Order of two Bloch levels at X in a simple cubic lattice with space group P4̄3m

A particle in the infinite continuum has H = −∇² + V, with

V = 0.2 C₁ + 0.2 C₂ + 0.8 C₃
C₁ = cos x + cos y + cos z
C₂ = cos(x + y) + cos(x − y) + cyclic
C₃ = sin x sin y sin z

Lengths are in units of a/2π and energies of (2πħ/a)²/2m, for a cube of side a. Reciprocal vectors G = (h, j, l) have integer entries, and |G|² = h² + j² + l².

At Bloch vector k = (1/2, 0, 0), sector A is even under (x, y, z) → (x, −z, −y) and (−x, −z, y). Sector B is even under (x, z, y), and odd under (−x, −y, z). Bound their lowest levels, E_A and E_B, and Δ = E_B − E_A. “+ cyclic” adds the two images, under x → y → z → x, of all the terms before it in its sum.

Bounds are rounded outwards (lower ones down, upper ones up), and each term in a sum's upper bound is rounded up. Percentages, and bounds on Δ for this V, come from the printed numbers.

Term by term V ≥ −(0.2×3 + 0.2×6 + 0.8×1) = −2.6, and subdividing the cell proves V ≥ v = −0.838.

Sector A has symmetrized waves of kinetic energy 0.25, 1.25, 2.25, …, of which seven are needed.

function | kinetic energy t | mean square
f₁ = cos(x/2) | 0.25 | 1/2
f₂ = cos(x/2) cos y + cos(x/2) cos z | 1.25 | 1/2
f₃ = cos(3x/2) | 2.25 | 1/2
f₄ = cos(x/2) cos y cos z | 2.25 | 1/8
f₅ = sin(x/2) sin y sin z | 2.25 | 1/8
f₆ = cos(3x/2) cos y + cos(3x/2) cos z | 3.25 | 1/2
f₇ = sin(3x/2) sin y sin z | 4.25 | 1/8

C₁f₁ = (1/2) f₁ + f₂ + (1/2) f₃
C₂f₁ = f₂ + 2 f₄ + f₆
C₃f₁ = (1/2) f₅ + (1/2) f₇
Vf₁ = 0.1 f₁ + 0.4 f₂ + 0.1 f₃ + 0.4 f₄ + 0.4 f₅ + 0.2 f₆ + 0.4 f₇

So f₁ has energy θ = 0.25 + 0.1 = 0.35, and squared couplings (after normalization) w₂ = 0.4² = 0.16, w₃ = 0.1² = 0.01, w₄ = 0.4²/4 = 0.04, w₅ = 0.4²/4 = 0.04, w₆ = 0.2² = 0.04 and w₇ = 0.4²/4 = 0.04. W = V − v is nonnegative with mean 0.938 in f₁, so Cauchy–Schwarz gives W ≥ |Wf₁⟩⟨Wf₁|/⟨f₁, Wf₁⟩ (Aronszajn). This rank-one term lifts the lowest level of −∇² + v from −0.588 to at least E, for any E between that and the next level, 0.412, at which Σ w/(t + v − E) ≤ 0.938²/(E + 0.588) − 0.938. At E = 0.02 the left side is 0.16/0.392 + 0.09/1.392 + 0.04/2.392 + 0.04/3.392 ≤ 0.409 + 0.065 + 0.017 + 0.012 = 0.503 and the right is at least 0.509, so E_A ≥ 0.02. V averages 0.3 in f₂, so f₁ + u f₂ has energy (0.35 + 0.8 u + 1.55 u²)/(1 + u²), and u = −0.3 gives E_A ≤ 0.23.

Sector B starts at t = 0.25, 1.25, 2.25, …, of which seven are needed.

function | t | mean square
g₁ = sin(x/2) | 0.25 | 1/2
g₂ = sin(x/2) cos y + sin(x/2) cos z | 1.25 | 1/2
g₃ = sin(3x/2) | 2.25 | 1/2
g₄ = cos(x/2) sin y sin z | 2.25 | 1/8
g₅ = sin(x/2) cos y cos z | 2.25 | 1/8
g₆ = sin(3x/2) cos y + sin(3x/2) cos z | 3.25 | 1/2
g₇ = cos(3x/2) sin y sin z | 4.25 | 1/8

C₁g₁ = −(1/2) g₁ + g₂ + (1/2) g₃
C₂g₁ = −g₂ + 2 g₅ + g₆
C₃g₁ = (1/2) g₄ − (1/2) g₇
Vg₁ = −0.1 g₁ + 0.1 g₃ + 0.4 g₄ + 0.4 g₅ + 0.2 g₆ − 0.4 g₇

Here θ = 0.25 − 0.1 = 0.15, and w₃ = 0.1² = 0.01, w₄ = 0.4²/4 = 0.04, w₅ = 0.4²/4 = 0.04, w₆ = 0.2² = 0.04 and w₇ = 0.4²/4 = 0.04. Now W has mean 0.738, and E = 0.065 lies between −0.588 and 0.412. The sum is 0.09/1.347 + 0.04/2.347 + 0.04/3.347 ≤ 0.0669 + 0.0171 + 0.0120 = 0.0960, against 0.738²/0.653 − 0.738 ≥ 0.096, so E_B ≥ 0.065. V averages 0.1 in g₄, so g₁ + u g₄ has energy (0.15 + 0.2 u + 0.5875 u²)/(1 + 0.25 u²), and u = −0.18 gives E_B ≤ 0.132.

So far −0.165 ≤ Δ ≤ 0.112, which leaves the order open. Now let P project on a sector's n functions of least kinetic energy, listed above or not. Ritz's upper bound ignores the rest. Schur's lower bound keeps the couplings to them, but lowers V to −0.838 among them. Aronszajn's lowers W = V + 0.838 ≥ 0 to WP(PWP)⁻¹PW, and also bounds the second level, which Temple's inequality needs.

sector | n | Ritz (upper) | Schur | Aronszajn | Temple | (upper − best lower)/splitting | time
A | 1 | 0.35 | −0.08 | 0.02 | −0.46 | 339% | 4 ms
A | 5 | 0.206 | 0.181 | 0.182 | 0.144 | 25% | 4 ms
A | 11 | 0.1878 | 0.1866 | 0.1867 | 0.1821 | 1.1% | 5 ms
A | 26 | 0.186856 | 0.186833 | 0.186833 | 0.186654 | 0.024% | 5 ms
A | 64 | 0.18683490 | 0.18683488 | 0.18683488 | 0.18683466 | 2.1×10⁻⁵% | 8 ms
B | 1 | 0.150 | 0.054 | 0.065 | −0.499 | 87% | 4 ms
B | 5 | 0.110 | 0.083 | 0.084 | 0.045 | 27% | 4 ms
B | 11 | 0.08989 | 0.08953 | 0.08954 | 0.08776 | 0.36% | 4 ms
B | 26 | 0.089604 | 0.089579 | 0.089580 | 0.089396 | 0.025% | 6 ms
B | 64 | 0.08958183 | 0.08958180 | 0.08958180 | 0.08958154 | 3.1×10⁻⁵% | 10 ms

Hence −0.09725310 ≤ Δ ≤ −0.09725305, and B is lower. Among all the levels at this k (uncertified), E_A is band 2 and E_B is band 1.

First-order perturbation theory gives Δ = −0.2. Second order gives 0.35 − 0.16/1 − 0.09/2 − 0.04/3 − 0.04/4 ≈ 0.1217 for A, which is provably too low, by about 67% of |Δ|. For B it gives 0.15 − 0.09/2 − 0.04/3 − 0.04/4 ≈ 0.0817, which is provably too low, by about 8.1% of |Δ|.

By Hellmann–Feynman, ⟨C⟩ is a level's slope in that term's amplitude. The means in the converged states are uncertified, and the last column is proved.

term | mean in f₁ | in state A | in g₁ | in state B | Δ without the term
C₁ | 1/2 | −0.02 | −1/2 | −0.51 | [−0.000001, 0.000001]
C₂ | 0 | −0.58 | 0 | −0.29 | [−0.194, −0.193]
C₃ | 0 | −0.07 | 0 | −0.07 | [−0.0989, −0.0988]